Moment bounds for a ligand-centred triangle of three spin-1 ions, with an extra electron

The cluster has eight orbitals and 11 electrons, with model parameters in eV:
- ions A, B and C: orbitals d₁ and d₂ at ε = −7; U = 6, J = 1
- ligand L: orbitals x and y at ε = −6; U = 4, J = 1.2
Each atom has Σ εᵢnᵢ + U Σ nᵢ↑nᵢ↓, plus Kanamori's (U − 5J/2)nᵢnⱼ − 2J Sᵢ·Sⱼ + J(c†ᵢ↑c†ᵢ↓cⱼ↓cⱼ↑ + h.c.) for each pair of its orbitals. The hopping −t Σσ (c†ᵢσ cⱼσ + h.c.) has t = 1.5 for A(d₁)–L(x); t = −0.75 for B(d₁)–L(x) and C(d₁)–L(x); t = 1.3 for B(d₁)–L(y); t = −1.3 for C(d₁)–L(y).

E(S) is this finite model's lowest energy with total spin S, measured from −42 eV, the rounded minimum without hopping. Do high-degree operators on single atoms or bilinears between atoms give the better lower bound?

Bounds are rounded outwards (lower ones down, upper ones up). Gaps and percentages come from the printed numbers.

Writing n(s) for n electrons with spin s, the interacting atoms have these lowest energies at and near their fillings:
- A, B and C: 1(1/2) at −7; 2(0) at −9; 2(1) at −11; 3(1/2) at −8; 4(0) at −2
- L: 2(0) at −9.2; 2(1) at −11.6; 3(1/2) at −12; 4(0) at −12

Without hopping, a lowest state has 2(1) on A, 2(1) on B, 3(1/2) on C and 4(0) on L, at −11 − 11 − 8 − 12. With it, numerical eigenvectors give E(1/2) ≤ −1.6478, E(3/2) ≤ −1.6571 and E(5/2) ≤ −1.7316. For certified lower bounds we minimize ⟨H⟩ over symmetric moments that make ⟨X†Y⟩ positive semidefinite for X and Y in one list for the whole cluster, in a state annihilated by Σnᵢ − 11, by the total Sᶻ − S and S⁺, and by operators that lead to an impossible sector. The list always has 1, c, c† and the bilinears within each atom.

One route adds the bilinears between atoms, which gives the D, Q and G conditions. The other makes each interacting atom's density matrix positive, and adds the spin-½ parts of its cubic operators c†cc and quintic ones c†c†ccc, with adjoints, in which just one orbital, a hopping one, appears an odd number of times. For example, with A's orbitals numbered in order, the commutator of c₁↑ with that atom's energy is −7c₁↑ + 6n₁↓c₁↑ + 3n₂↑c₁↑ + 4n₂↓c₁↑ − S⁻₂c₁↓ + c†₁↓c₂↓c₂↑. Spin dressing adds Sᶻc↑ + S⁻c↓, with an ion's spin and another atom's hopping electron.

constraints | moments for each S | seconds | E(1/2) ≥ | E(3/2) ≥ | E(5/2) ≥ | gap/|E(3/2)|
atomic density matrices | 286, 286, 286 | 0.5 | −3.367 | −2.618 | −1.7445 | 58%
those + cubic | 718, 718, 718 | 3.8 | −2.202 | −2.152 | −1.7319 | 30%
those + cubic + quintic | 1726, 1726, 1726 | 29 | −2.108 | −2.017 | −1.7319 | 22%
DQG | 822, 822, 822 | 4.2 | −2.351 | −2.298 | −1.7317 | 39%
DQG + atomic density matrices | 844, 844, 844 | 10 | −1.969 | −1.881 | −1.7317 | 14%
both routes | 2140, 2140, 2140 | 79 | −1.927 | −1.842 | −1.7317 | 11%
both + spin dressing | 2941, 2941, 2941 | 206 | −1.819 | −1.765 | −1.7317 | 6.5%

For the quartet, which hopping takes down to −1.66 eV, DQG leaves 1.8 times the gap that the atomic route does. The trial states put the quartet 74.5 meV above the sextet, but the best bracket on E(3/2) is 107.9 meV wide, so the table doesn't prove that order. These are some uncertified optimal moments for S = 3/2, each rounded on its own, where a hop is Σσ (c†c + h.c.).

mean of | first row | with cubic | DQG | last row | trial state, symmetrized
electrons in A(d₁) | 1.446 | 1.164 | 1.233 | 1.203 | 1.183
electrons in A(d₂) | 1.080 | 1.336 | 1.186 | 1.257 | 1.000
electrons in B(d₁) | 1.039 | 1.164 | 1.233 | 1.203 | 1.014
electrons in B(d₂) | 1.475 | 1.337 | 1.186 | 1.257 | 1.949
electrons in C(d₁) | 1.038 | 1.164 | 1.233 | 1.203 | 1.176
electrons in C(d₂) | 1.475 | 1.337 | 1.186 | 1.257 | 1.045
electrons in L(x) | 1.816 | 1.749 | 1.872 | 1.810 | 1.820
electrons in L(y) | 1.632 | 1.749 | 1.872 | 1.810 | 1.812
spin squared on A | 1.343 | 1.348 | 1.437 | 1.407 | 1.769
spin squared on B | 1.358 | 1.347 | 1.437 | 1.406 | 0.729
spin squared on C | 1.359 | 1.347 | 1.437 | 1.406 | 1.719
hop A(d₁)–L(x) | 0.633 | 0.838 | 0.534 | 0.685 | 0.707
hop B(d₁)–L(x) | −0.316 | −0.419 | −0.267 | −0.342 | −0.309
hop B(d₁)–L(y) | 1.095 | 0.727 | 0.463 | 0.594 | 0.549
hop C(d₁)–L(x) | −0.317 | −0.419 | −0.267 | −0.342 | −0.227
spin product of A and B | 0.207 | 0.029 | −0.118 | −0.116 | −0.533

Scaling every hopping changes the comparison as follows, leaving out S = 5/2 (within 1 meV throughout).

S | factor | E(S) ≤ | with cubic | gap | DQG | gap
1/2 | 0.25 | −0.1158 | −0.1585 | 37% | −1.088 | 840%
1/2 | 0.5 | −0.4488 | −0.614 | 37% | −1.351 | 201%
1/2 | 2 | −6.0540 | −6.987 | 15% | −6.361 | 5.1%
1/2 | 4 | −18.9031 | −19.643 | 3.9% | −19.079 | 0.93%
3/2 | 0.25 | −0.1262 | −0.1538 | 22% | −1.088 | 762%
3/2 | 0.5 | −0.4769 | −0.596 | 25% | −1.345 | 182%
3/2 | 2 | −5.6067 | −6.447 | 15% | −5.738 | 2.3%
3/2 | 4 | −15.4996 | −16.452 | 6.1% | −15.5783 | 0.51%